Shooting with a truncated series for a Coulomb-plus-linear potential in three dimensions

(a) A particle in three dimensions has H = −∇² + V with V = r − 6/r (ħ²/2m = 1). E₀ is its lowest energy. Enclose E₀ with a few terms of a Taylor series.
(b) E₀ is its lowest energy with angular momentum ℓ = 1. The rest is as in (a).
(c) E₀ is its lowest energy with angular momentum ℓ = 2. The rest is as in (a).

(a) The ground state has no node, so work among radial states. Here ∇²ψ = ψ″ + 2ψ′/r, with weight r².

Solve (H − E)Pφ = 0 by a series P = Σcₙrⁿ with c₀ = 1, and cut it off, leaving (H − E)Pφ = Rφ. If P > 0 and R ≥ 0, Barta's inequality gives E₀ ≥ E. If R ≤ 0 up to a first zero of P, then Pφ cut off there is a trial state, and E₀ ≤ E.

With E = −43/5 and φ = e^(−7r/2), n(n + 1)cₙ = (7n − 6)cₙ₋₁ − (73/20)cₙ₋₂ + cₙ₋₃. So c₁ = 1/2 and c₂ = (4 − 73/20)/6 = 7/120. Stopping there,
  P = 7r²/120 + r/2 + 1 > 0
  R = 7r³/120 + 689r²/2400 + r/20 ≥ 0
so E₀ ≥ −43/5 = −8.6.

With E = −42/5 and φ = e^(−3r), n(n + 1)cₙ = (6n − 6)cₙ₋₁ − (3/5)cₙ₋₂ + cₙ₋₃. So c₁ = 0/2 = 0 and c₂ = (−3/5)/6 = −1/10. Stopping there,
  P(4) = 1 − 8/5 < 0
  −R = r³/10 − 3r²/50 + r/5 = (1/10)r(r − 3/10)² + 191r/1000 ≥ 0 up to r = 4
so E₀ ≤ −42/5 = −8.4.

With E = −17/2 and φ = e^(−5r/2), n(n + 1)cₙ = (5n − 6)cₙ₋₁ + (9/4)cₙ₋₂ + cₙ₋₃. So c₁ = (−1)/2 = −1/2, c₂ = (−2 + 9/4)/6 = 1/24, c₃ = (3/8 − 9/8 + 1)/12 = 1/48 and c₄ = (7/24 + 3/32 − 1/2)/20 = −11/1920. Stopping there,
  P(4) = 1 − 2 + 2/3 + 4/3 − 22/15 < 0
  −R = 11r⁵/1920 − 61r⁴/7680 + 13r³/640 = (11/1920)r³(r − 61/88)² + 4747r³/270336 ≥ 0 up to r = 4
so E₀ ≤ −17/2 = −8.5.

So −8.600 ≤ E₀ ≤ −8.500, a gap of 1.1% of the kinetic energy (9.48). Numerically (uncertified) E₀ ≈ −8.5086. On the same scale the lower bound misses it by 0.96%, and the upper bounds −8.400 and −8.500 by 1.1% and 0.091%.

(b) Writing ψ = rYf(r), with Y a spherical harmonic, makes f a radial function in 5 dimensions, with ∇²f = f″ + 4f′/r and weight r⁴.

With E = −5/4 and φ = e^(−3r/2), n(n + 3)cₙ = (3n − 3)cₙ₋₁ − cₙ₋₂ + cₙ₋₃. So c₁ = 0/4 = 0, c₂ = (−1)/10 = −1/10 and c₃ = (−3/5 + 1)/18 = 1/45. Stopping there,
  P = r³/45 − r²/10 + 1 = (r − 4)²(r/45 + 1/16) + 11r²/720 + 13r/90 > 0
  R = r⁴/45 − 11r³/90 + 3r²/10 = (1/45)r²(r − 11/4)² + 19r²/144 ≥ 0
so E₀ ≥ −5/4 = −1.25.

With E = −1 and φ = e^(−2r), n(n + 3)cₙ = (4n − 2)cₙ₋₁ − 3cₙ₋₂ + cₙ₋₃. So c₁ = 2/4 = 1/2, c₂ = (3 − 3)/10 = 0, c₃ = (−3/2 + 1)/18 = −1/36 and c₄ = (−7/18 + 1/2)/28 = 1/252. Stopping there,
  P = r⁴/252 − r³/36 + r/2 + 1 = r(r − 7)²(r/252 + 1/36) + (7/36)(r − 31/14)² + 47/1008 > 0
  R = r⁵/252 − 5r⁴/126 + 13r³/84 = (1/252)r³(r − 5)² + r³/18 ≥ 0
so E₀ ≥ −1.

With E = −3/4 and φ = e^(−2r), n(n + 3)cₙ = (4n − 2)cₙ₋₁ − (13/4)cₙ₋₂ + cₙ₋₃. So c₁ = 2/4 = 1/2, c₂ = (3 − 13/4)/10 = −1/40 and c₃ = (−1/4 − 13/8 + 1)/18 = −7/144. Stopping there,
  P(5) = 1 + 5/2 − 5/8 − 875/144 < 0
  −R = 7r⁴/144 − 383r³/2880 + 143r²/1440 = (7/144)r²(r − 7/5)² + r³/320 + 29r²/7200 ≥ 0 up to r = 5
so E₀ ≤ −3/4 = −0.75.

So −1.000 ≤ E₀ ≤ −0.750, a gap of 7.3% of the kinetic energy (3.43). Numerically (uncertified) E₀ ≈ −0.7972. On the same scale the lower bounds −1.250 and −1.000 miss it by 13% and 5.9%, and the upper by 1.4%.

(c) Writing ψ = r²Yf(r), with Y a spherical harmonic, makes f a radial function in 7 dimensions, with ∇²f = f″ + 6f′/r and weight r⁶.

With E = 5/4 and φ = e^(−2r), n(n + 5)cₙ = (4n + 2)cₙ₋₁ − (21/4)cₙ₋₂ + cₙ₋₃. So c₁ = 6/6 = 1 and c₂ = (10 − 21/4)/14 = 19/56. Stopping there,
  P = 19r²/56 + r + 1 > 0
  R = 19r³/56 − 25r²/32 + r/2 = (19/56)r(r − 175/152)² + 489r/9728 ≥ 0
so E₀ ≥ 5/4 = 1.25.

With E = 5/2 and φ = e^(−3r/2), n(n + 5)cₙ = 3ncₙ₋₁ − (19/4)cₙ₋₂ + cₙ₋₃. So c₁ = 3/6 = 1/2 and c₂ = (3 − 19/4)/14 = −1/8. Stopping there,
  P(7) = 1 + 7/2 − 49/8 < 0
  −R = r³/8 − 35r²/32 + 5r/2 = (1/8)r(r − 35/8)² + 55r/512 ≥ 0 up to r = 7
so E₀ ≤ 5/2 = 2.5.

With E = 8/5 and φ = e^(−2r), n(n + 5)cₙ = (4n + 2)cₙ₋₁ − (28/5)cₙ₋₂ + cₙ₋₃. So c₁ = 6/6 = 1, c₂ = (10 − 28/5)/14 = 11/35, c₃ = (22/5 − 28/5 + 1)/24 = −1/120 and c₄ = (−3/20 − 44/25 + 1)/36 = −91/3600. Stopping there,
  P(6) = 1 + 6 + 396/35 − 9/5 − 819/25 < 0
  −R = 91r⁵/3600 − 1199r⁴/9000 + 2459r³/12600 = (91/3600)r³(r − 1199/455)² + 17861r³/910000 ≥ 0 up to r = 6
so E₀ ≤ 8/5 = 1.6.

So 1.25 ≤ E₀ ≤ 1.60, a gap of 13% of the kinetic energy (2.66). Numerically (uncertified) E₀ ≈ 1.502. On the same scale the lower bound misses it by 9.5%, and the upper bounds 2.50 and 1.60 by 38% and 3.7%.